The mean radius and mean inverse radius of a donor at the centre of a harmonic dot, for l = 3

One particle moves in the 3D continuum with H = −½∇² + V, where V = −1/r + r²/50. Its lowest state with angular momentum l = 3 is ψ, with energy E₀. Enclose the mean radius ⟨r⟩ and the mean inverse radius ⟨1/r⟩, using trial functions that are r³ exp(−κr) times a polynomial of n terms. Bounds are rounded outwards. Widths are taken from the printed bounds; other table entries, intermediate steps and diagnostics use unrounded values.

The bound τ is rounded up, except where it multiplies another number. The table's energies E are rounded up too.

As r² is convex in 1/r, it lies above its tangent at r = 9/2, 243/4 − 729/(4r). So V ≥ 243/200 − 929/(200r), and the second l = 3 level is at least β = 243/200 − (929/200)²/50 = 1566959/2000000 ≈ 0.7834.

Take the radial trial function φ = (1 − 2r)g, with g = r³ exp(−4r/3). Averages over the density g²r² are [rᵏ] = (k + 8)!/(40320×(8/3)ᵏ). Hφ = hg, with h = 37/(3r) − 110/9 + 16r/9 + r²/50 − r³/25. The squared norm is 1 − 27/2 + 405/8 = 305/8, while [(1 − 2r)h] = 37/9 − 332/9 + 177/2 − 14319/320 − 2673/640 + 24057/1280 = 58967/2304 ≈ 25.5933 and [h²] ≈ 17.6086. So E ≈ 0.67130, which before rounding leaves the variance σ² ≈ 0.011221. By Temple and Eckart, φ's angle to ψ has tan θ ≤ τ = σ/(β − E) = 0.10593/0.11218 ≈ 0.9443.

A small angle alone does not bound an unbounded A. But expanding ⟨ψ|A|φ⟩ about either state shows that their means differ by at most τ(Δ + Δ_ψ), where Δ and Δ_ψ are the standard deviations of A in φ and ψ. For A = r, φ has ⟨A⟩ = 10341/2440 ≈ 4.238 and ⟨A²⟩ = 19035/976, so Δ = 1.242. The gap limits ψ's spread: Aψ's excited part has the energy ½⟨A′²⟩, so Δ_ψ² ≤ ⟨A′²⟩/(2(β − E)) ≤ 2.112². So ⟨A⟩ ≤ 4.238 + 0.9443×(1.242 + 2.112) ≈ 7.41. From below, A ≥ 0 is enough (Weinhold): ⟨A⟩ ≥ ⟨ψ|A|φ⟩²/4.238 ≥ (4.238 − 0.9443×1.242)²/(4.238(1 + τ²)) ≈ 1.172.

For A = 1/r, φ has ⟨A⟩ = 236/915 ≈ 0.2579 and ⟨A²⟩ = 1408/19215, so Δ = 0.08217. For l = 3, the kinetic energy T obeys T/2 − 1/r ≥ −1/16, so T ≤ 2(H + 1/16), and Hardy's 1/r² ≤ 8T/49 gives Δ_ψ² ≤ 0.2396 − ⟨A⟩² ≤ 0.4850², with the lower bound found next. So ⟨A⟩ ≤ 0.2579 + 0.9443×(0.08217 + 0.4850) ≈ 0.7935. From below, A ≥ 0 is enough (Weinhold): ⟨A⟩ ≥ ⟨ψ|A|φ⟩²/0.2579 ≥ (0.2579 − 0.9443×0.08217)²/(0.2579(1 + τ²)) ≈ 0.06665.

Each row takes the round κ with the least τ, in a range set by a numerical estimate of ⟨r⟩, with round coefficients up to n = 2 and Ritz vectors beyond, all evaluated in exact rationals. The times leave out the search:
n | κ | ms | E | σ | τ | ⟨r⟩ in φ | in ψ | ⟨1/r⟩ in φ | in ψ
1 | 1 | 0.5 | 0.700000 | 0.200 | 2.40 | 4.500 | [0.0, 14.0] | 0.2500 | [0.00, 1.67]
2 | 4/3 | 0.6 | 0.671301 | 0.106 | 0.945 | 4.238 | [1.17, 7.41] | 0.2579 | [0.066, 0.794]
3 | 8/5 | 2 | 0.663128 | 0.0728 | 0.605 | 4.312 | [2.22, 6.24] | 0.2498 | [0.123, 0.579]
4 | 4/3 | 2 | 0.661136 | 0.0413 | 0.338 | 4.306 | [3.22, 5.37] | 0.2493 | [0.182, 0.426]
6 | 7/4 | 3 | 0.660372 | 0.0106 | 0.0863 | 4.298 | [4.08, 4.57] | 0.2493 | [0.235, 0.293]
8 | 7/4 | 4 | 0.660320 | 0.00291 | 0.0237 | 4.297 | [4.24, 4.38] | 0.2493 | [0.245, 0.261]
12 | 7/4 | 9 | 0.660317 | 0.000366 | 0.00298 | 4.297 | [4.290, 4.307] | 0.2493 | [0.2488, 0.2508]

The last intervals are 0.40% and 0.80% of their middles wide. Finite differences (uncertified) give ⟨r⟩ = 4.297 and ⟨1/r⟩ = 0.2493, and the rest of the spectrum from 1.08, so β keeps 29% of the gap. The worked φ's true tan θ is 0.11, against 0.95. For ⟨r⟩, the true Δ_ψ is 1.08, against the last row's bound of 2.02.